A particle in a polyomino of 16 squares

· · A · · ·
· · B · C D
· E F G H I
· J K · · ·
L M N O P ·

A to P are unit squares. Bound the lowest eigenvalue λ of the continuum −∇² in the lettered region, with ψ = 0 on its walls. How much does λ rise when one square is removed?

Bounds, including those on each rise, are rounded outwards (lower ones down, upper ones up). Gaps and rises come from the printed bounds.

Enlarging the region lowers λ, so the enclosing 6×5 box gives λ ≥ π²(1/36 + 1/25) ≥ 0.6689. Rounding it into a disc of the same area 16 also lowers it (Faber–Krahn), so λ ≥ 2.4048²π/16 ≥ 1.135. Along a wall-to-wall chord of length ℓ, the kinetic energy is at least π²/ℓ² per unit probability. Summed over the axis-parallel chords through a point, 1/ℓ² is 1/25 + 1/25 = 2/25 in F and N; 1/25 + 1/9 = 34/225 in E and M; 1/25 + 1/4 = 29/100 in H, I and K; 1/9 + 1/4 = 13/36 in J; 1/4 + 1/4 = 1/2 in C and D; 1/25 + 1 = 26/25 in A, B, G, L, O and P. So λ ≥ 2π²/25 ≥ 0.7895.

The inscribed 2×3 rectangle EFJKMN gives λ ≤ 13π²/36 ≤ 3.565. A better trial state mixes the normalized ground states of four rectangles, each extended by zero: u₁ on EFJKMN (2×3, level 3.565), u₂ on ABFKN (1×5, level 10.27), u₃ on EFGHI (5×1, level 10.27) and u₄ on LMNOP (5×1, level 10.27). Where they overlap, (∫uᵢuⱼ, ∫∇uᵢ·∇uⱼ) is (0.439, 1.26) for u₁u₂; (0.163, 0.244) for u₁u₃; (0.264, 0.394) for u₁u₄; (0.257, 0.204) for u₂u₃; (0.0983, 0.0777) for u₂u₄. These are rounded to the safe side, and ψ = 20u₁ + u₂ + u₃ + 2u₄ has ∫ψ² ≥ 452.1072 and ∫|∇ψ|² ≤ 1580.0188, so λ ≤ 3.495.

Hersch's method gives each shared edge its own number p, and adds p∫ψ² over that edge to the energy on one side and −p∫ψ² on the other, which changes nothing in total. Each square then separates into intervals with these Robin coefficients at their ends (∞ at walls), and λ is at least the lowest square's level. The table gives each interval's two coefficients and its ground state, with rounded constants and coordinates measured within the square, and adds up the exact levels, each rounded down.

square | x ends: ground state | y ends: ground state | level ≥
A | (∞, ∞): sin(πx) | (−2.6, ∞): sinh(2.57(1−y)) | 9.86 − 6.61 = 3.25
B | (∞, ∞): sin(πx) | (−2.6, 2.6): exp(−2.6y) | 9.86 − 6.76 = 3.10
C | (∞, 0.9): sin(1.99x) | (−1.3, ∞): sinh(0.978(1−y)) | 3.97 − 0.96 = 3.01
D | (−0.9, ∞): sin(0.542(1−x)) | (0.2, ∞): sin(1.69(1−y)) | 0.29 + 2.85 = 3.14
E | (∞, −0.4): sin(1.26x) | (−0.4, ∞): sin(1.26(1−y)) | 1.59 + 1.59 = 3.18
F | (0.4, 2.6): sin(1.37(1−x) + 0.48) | (−0.1, 2.6): sin(1.08(1−y) + 0.39) | 1.87 + 1.17 = 3.04
G | (−2.6, 1.1): cosh(2.61(1−x) + 0.45) | (∞, ∞): sin(πy) | −6.82 + 9.86 = 3.04
H | (−1.1, 0.6): cosh(1.17(1−x) + 0.57) | (∞, 1.3): sin(2.12y) | −1.37 + 4.49 = 3.12
I | (−0.6, ∞): sin(1.05(1−x)) | (∞, −0.2): sin(1.43y) | 1.10 + 2.05 = 3.15
J | (∞, −0.1): sin(1.50x) | (0.4, 0.4): cos(0.866y − 0.43) | 2.26 + 0.74 = 3.00
K | (0.1, ∞): sin(1.63(1−x)) | (0.3, 0.1): cos(0.615y − 0.45) | 2.66 + 0.37 = 3.03
L | (∞, −2.6): sinh(2.57x) | (∞, ∞): sin(πy) | −6.61 + 9.86 = 3.25
M | (2.6, 0.1): sin(1.22x + 0.44) | (∞, −0.4): sin(1.26y) | 1.47 + 1.59 = 3.06
N | (−0.1, 2.6): sin(1.08(1−x) + 0.39) | (∞, −0.3): sin(1.35y) | 1.17 + 1.82 = 2.99
O | (−2.6, 2.6): exp(−2.6x) | (∞, ∞): sin(πy) | −6.76 + 9.86 = 3.10
P | (−2.6, ∞): sinh(2.57(1−x)) | (∞, ∞): sin(πy) | −6.61 + 9.86 = 3.25

Hence λ ≥ 2.99, set by N. Subdividing tightens this. Each row below uses the optimal p on its grid for the lower bound, and Rayleigh–Ritz with piecewise biquadratic functions for the upper one. Graded parts grow as 1:3:5:… from both ends.

parts per side | numbers p | functions | lower | upper | gap/upper | time
1 | 18 | 37 | 3.05 | 3.30 | 7.6% | 6 ms
2 equal | 100 | 201 | 3.11 | 3.27 | 4.9% | 20 ms
4 equal | 456 | 913 | 3.180 | 3.248 | 2.1% | 50 ms
8 equal | 1936 | 3873 | 3.212 | 3.243 | 0.96% | 0.2 s
8 graded | 1936 | 3873 | 3.225 | 3.241 | 0.49% | 0.2 s
16 graded | 7968 | 15937 | 3.2354 | 3.2396 | 0.13% | 1.0 s

The certificate's 2.99 closes 88% of the gap between Faber–Krahn's 1.135 and the upper bound 3.2396.

Removing a square can only raise λ. The same method encloses the new level, here for seven of the squares, favouring the well-occupied ones, beside the (uncertified) probability that each held before. Rises are measured from [3.2354, 3.2396].

removed | probability | lower | upper | rise
B, which cuts off A | 0.4% | 3.330 | 3.336 | 2.7% to 3.2%
E | 9.5% | 4.286 | 4.298 | 32% to 33%
F, which cuts off AB and CDGHI | 15% | 4.308 | 4.320 | 32% to 34%
J | 26% | 4.693 | 4.699 | 44% to 46%
K | 28% | 4.694 | 4.699 | 44% to 46%
L | 0.2% | 3.295 | 3.302 | 1.7% to 2.1%
N, which cuts off OP | 10% | 4.158 | 4.173 | 28% to 29%